The order of the low levels of Li₄¹⁰⁺ (centred triangle, R = 0.8 bohr)

Two electrons move in the continuum around fixed nuclei: Li(2), Li(3) and Li(4) form an equilateral triangle, at a distance R from Li(1) at its centre, where R = 0.8. In atomic units Ĥ = h₁ + h₂ + 1/r₁₂, with h = −∇²/2 − 3/r_Li(1) − 3/r_Li(2) − 3/r_Li(3) − 3/r_Li(4). Energies omit the nuclear repulsion, 3·9/0.8 + 3·9/1.3856 ≈ 53.236. The point group is D3h, with Li(1) at (0, 0, 0), Li(2) at (0.80, 0, 0), Li(3) at (−0.40, 0.69, 0) and Li(4) at (−0.40, −0.69, 0). Levels are numbered 1¹A₁′, 2¹A₁′, … in each sector. How much of their order can be proved?

Bounds are rounded outwards (lower ones down, upper ones up). Gaps come from the printed numbers.

The states of h below −5.6 are counted by the eigenvalues above 1 of its Birman–Schwinger kernel. Expanding that in 1540 Sturmians, with a bound on the rest, shows that eigenvalue number 13 is at most 0.968, so there are only 12: 3×a₁′ + 3×e′ + a₂″ + e″. Gaussian orbitals |i⟩ approximate those, and 2×a₁′ + a₂″ + 2×e′ + e″ more allow for correlation. Bounds on their residuals prove h ≥ Σ eᵢ|i⟩⟨i| − 5.6(1 − P), where P projects on all 21. These are the main ones used below, with their radius about the centre of charge, their mean inverse distance from each kind of centre (which shows where they sit) and their e:

orbital | √⟨r²⟩ | ⟨1/r_Li(1)⟩ | ⟨1/r_Li(2)⟩ | e
1a₁′ | 0.549 | 2.99 | 1.34 | −15.897
1e′ | 0.859 | 1.36 | 1.61 | −12.251
2a₁′ | 0.927 | 2.03 | 1.46 | −10.046
1a₂″ | 0.900 | 1.41 | 0.99 | −8.991
2e′ | 1.1 | 1.14 | 1.08 | −7.624
3a₁′ | 1.3 | 0.98 | 0.90 | −6.646

Without repulsion a configuration has its bare energy, the sum of its e. A state with an electron outside P is only known to lie above −15.897 − 5.6 = −21.497, a ceiling on every bound from these orbitals. Bazley's projection restores part of the repulsion: by Cauchy–Schwarz, 1/r₁₂ is at least the operator that is (Q r₁₂ Q)⁻¹ on a set Q of configurations and 0 elsewhere, so that replacement lowers every level. Here Q holds all 441 products, and the true Ĥ in the same space gives upper bounds (17 s). Each gap is relative to the level's distance below the one-electron ion at −15.895.

level | leading configuration (uncertified) | its bare energy | lower | upper | gap
1¹A₁′ | (1a₁′)² 98% | −15.897 − 15.897 = −31.794 | −30.119 | −30.002 | 0.83%
1³E′ | 1a₁′ 1e′ over 99% | −15.897 − 12.251 = −28.148 | −27.114 | −27.090 | 0.21%
1¹E′ | 1a₁′ 1e′ 98% | −15.897 − 12.251 = −28.148 | −26.787 | −26.689 | 0.91%
1³A₁′ | 1a₁′ 2a₁′ over 99% | −15.897 − 10.046 = −25.943 | −24.882 | −24.843 | 0.44%
2¹A₁′ | 1a₁′ 2a₁′ 92% | −15.897 − 10.046 = −25.943 | −24.553 | −24.388 | 1.9%
1³A₂″ | 1a₁′ 1a₂″ over 99% | −15.897 − 8.991 = −24.888 | −23.833 | −23.796 | 0.47%
1³A₂′ | (1e′)² over 99% | −12.251 − 12.251 = −24.502 | −23.675 | −23.658 | 0.22%
1¹A₂″ | 1a₁′ 1a₂″ 98% | −15.897 − 8.991 = −24.888 | −23.640 | −23.548 | 1.2%
2¹E′ | (1e′)² 92% | −12.251 − 12.251 = −24.502 | −23.423 | −23.343 | 1.1%
3¹A₁′ | (1e′)² 91% | −12.251 − 12.251 = −24.502 | −23.036 | −22.839 | 2.8%
2³E′ | 1a₁′ 2e′ over 99% | −15.897 − 7.624 = −23.521 | −22.565 | −22.512 | 0.80%
3¹E′ | 1a₁′ 2e′ 95% | −15.897 − 7.624 = −23.521 | −22.483 | −22.382 | 1.6%
2³A₁′ | 1a₁′ 3a₁′ over 99% | −15.897 − 6.646 = −22.543 | −21.725 | −21.665 | 1.0%
4¹A₁′ | 1a₁′ 3a₁′ 98% | −15.897 − 6.646 = −22.543 | −21.696 | −21.598 | 1.7%

The same calculation puts every other level at −21.497 or above, so exactly 5·1 + 3·2 + 4·3 + 2·6 = 35 states lie lower, counting each level's spin and spatial degeneracy. The proved order is 1¹A₁′ < 1³E′ < 1¹E′ < 1³A₁′ < 2¹A₁′ < 1³A₂″ < 1³A₂′ < 1¹A₂″ < 2¹E′ < 3¹A₁′ < 2³E′ < 3¹E′ < {2³A₁′, 4¹A₁′}, with overlapping enclosures in braces. Repulsion puts 1³A₂′ below 1¹A₂″, although (1e′)² starts 0.386 above 1a₁′ 1a₂″.

Separate Temple–Lehmann bounds with correlated Gaussians narrow 1¹A₁′ to [−30.0108187, −30.0107282], 1³E′ to [−27.091976, −27.091554] and 1¹E′ to [−26.699162, −26.698162].

Where one configuration makes up at least half of both a triplet and a singlet of the same symmetry, the best of these enclosures test Hund's rule. The means are those of the pure configuration in each spin:

configuration | levels | ⟨r₁₂⟩ | ⟨1/r₁₂⟩ | singlet − triplet | lower level
1a₁′ 1e′ | 1³E′, 1¹E′ | 1.06, 0.834 | 1.07, 1.54 | [0.392392, 0.393814] | triplet
1a₁′ 2a₁′ | 1³A₁′, 2¹A₁′ | 1.02, 0.945 | 1.11, 1.67 | [0.290, 0.494] | triplet
1a₁′ 1a₂″ | 1³A₂″, 1¹A₂″ | 1.04, 0.912 | 1.11, 1.41 | [0.156, 0.285] | triplet
1a₁′ 2e′ | 2³E′, 3¹E′ | 1.13, 1.10 | 1.02, 1.17 | [0.029, 0.183] | triplet
1a₁′ 3a₁′ | 2³A₁′, 4¹A₁′ | 1.30, 1.29 | 0.885, 0.954 | [−0.031, 0.127] | undecided